11 repelling beads joined by 10 springs into a tree

Classical beads a to k move in three dimensions. Each of the springs ab, bc, bj, bk, cd, cf, cg, ch, ci, de has the energy r²/2, and each of the 55 pairs of beads adds 1/r, r being their distance. Springs can cross. Enclose the lowest energy E₀.

Bounds are rounded outwards (lower ones down, upper ones up), the best c down, and energies in other dimensions up. Unless stated otherwise, gaps come from the printed bounds.

For any w > 0, 1/r ≥ m(w) − wr²/2 with m = (3/2)w^(1/3), and equality at w = 1/r³. Giving each pair a weight w leaves Σ m(w) plus a quadratic form in the positions, with the matrix Ω = L − L(w), where L is the springs' graph Laplacian and L(w) that of the weights. So Ω ⪰ 0 proves E₀ ≥ Σ m(w).

Equal weights. The degrees are 1, 4, 6, 2, 1, 1, 1, 1, 1, 1, 1, and det(λ − L) = λ(λ − 1)⁵(λ⁵ − 15λ⁴ + 73λ³ − 131λ² + 71λ − 11). Its lowest nonzero root, 0.2714, must cover the eigenvalue 11w of L(w), so w = 0.02467 (rounded down) and E₀ ≥ 24.01.

Paths. There are 10, 22, 20, 3 pairs at graph distances D = 1, 2, 3, 4. Try w = c/D³. By Cauchy–Schwarz a pair's r² is at most D times the sum of r² along a shortest path, so it loads each spring there by c/D², shared equally among such paths. The loads, divided by c, are
bc: 1 + 8/4 + 16/9 + 3/16 = 4.9653
cd: 1 + 6/4 + 8/9 + 3/16 = 3.5764
cf cg ch ci: 1 + 5/4 + 4/9 = 2.6944
ab bj bk: 1 + 3/4 + 5/9 + 1/16 = 2.3681
de: 1 + 1/4 + 5/9 + 3/16 = 1.9931
Loads up to 1 keep Ω ⪰ 0, so c ≈ 0.2014. The unrounded c gives m ≈ 0.8792, 0.4396, 0.2931, 0.2198 and E₀ ≥ 24.98. Testing Ω directly allows c = 0.3257, for 29.32.

Free weights. E is convex in the Gram matrix of the beads, so its minimum in 10 dimensions is easy to find, and its unrounded distances give the best w, here rounded down.
pairs | D | r | w | m | r in 3D
ab bj bk | 1 | 1.333 | 0.421 | 1.1242 | 1.33
bc | 1 | 2.113 | 0.106 | 0.7099 | 2.16
cd | 1 | 1.712 | 0.199 | 0.8757 | 1.77
cf cg ch ci | 1 | 1.402 | 0.362 | 1.0690 | 1.38
de | 1 | 1.232 | 0.534 | 1.2169 | 1.24
ac cj ck | 2 | 3.078 | 0.0343 | 0.4874 | 3.14
aj ak jk | 2 | 1.892 | 0.147 | 0.7916 | 1.87
bd | 2 | 3.369 | 0.0261 | 0.4449 | 3.93
bf bg bh bi | 2 | 2.817 | 0.0447 | 0.5323 | 2.67–2.68
ce | 2 | 2.944 | 0.0392 | 0.5095 | 3.01
df dg dh di | 2 | 2.327 | 0.0793 | 0.6444 | 2.13–2.14
fg fh fi gh gi hi | 2 | 2.109 | 0.106 | 0.7099 | 1.93–2.74
ad dj dk | 3 | 4.220 | 0.0133 | 0.3554 | 4.84
af ag ah ai fj fk gj gk hj hk ij ik | 3 | 3.672 | 0.0202 | 0.4085 | 3.11–3.93
be | 3 | 4.485 | 0.011 | 0.3336 | 5.17
ef eg eh ei | 3 | 3.386 | 0.0257 | 0.4427 | 3.18–3.19
ae ej ek | 4 | 5.261 | 0.00686 | 0.2850 | 6.05–6.06
Ω has the diagonal 0.15, 2.415, 4.105, 0.884, 0.292, 0.11, 0.11, 0.11, 0.11, 0.15, 0.15, and exact elimination finds only the positive pivots 0.150, 0.176, 0.809, 0.576, 0.0008, 0.003, 0.003, 0.002, 0.0004, 0.001. So E₀ ≥ 33.13. Weights of 14 digits (0.01 s) give 33.16, and with the best of 150 descents in 3D,
33.16 ≤ E₀ ≤ 33.43.

Relative to the upper bound, the gap is 28% with equal weights, 25% with paths, 12% with the best c and 0.81% with free weights. The relaxed optimum spans 7 dimensions (numerically), with Σx² = 31.0, 6.55, 2.22, 2.22, 2.22, 1.79, 1.79 along its principal axes. The trial has Σx² = 40.1, 5.51, 5.51. Of the gap, from unrounded values, 0.2% is the quadratic form Ω, and the tangents lose 99.8%, led by the rows of fg (48.8%), af (16.1%) and ad (8.0%). The best energies found in 1D (43.39) and in 2D (34.47) obey the same bound.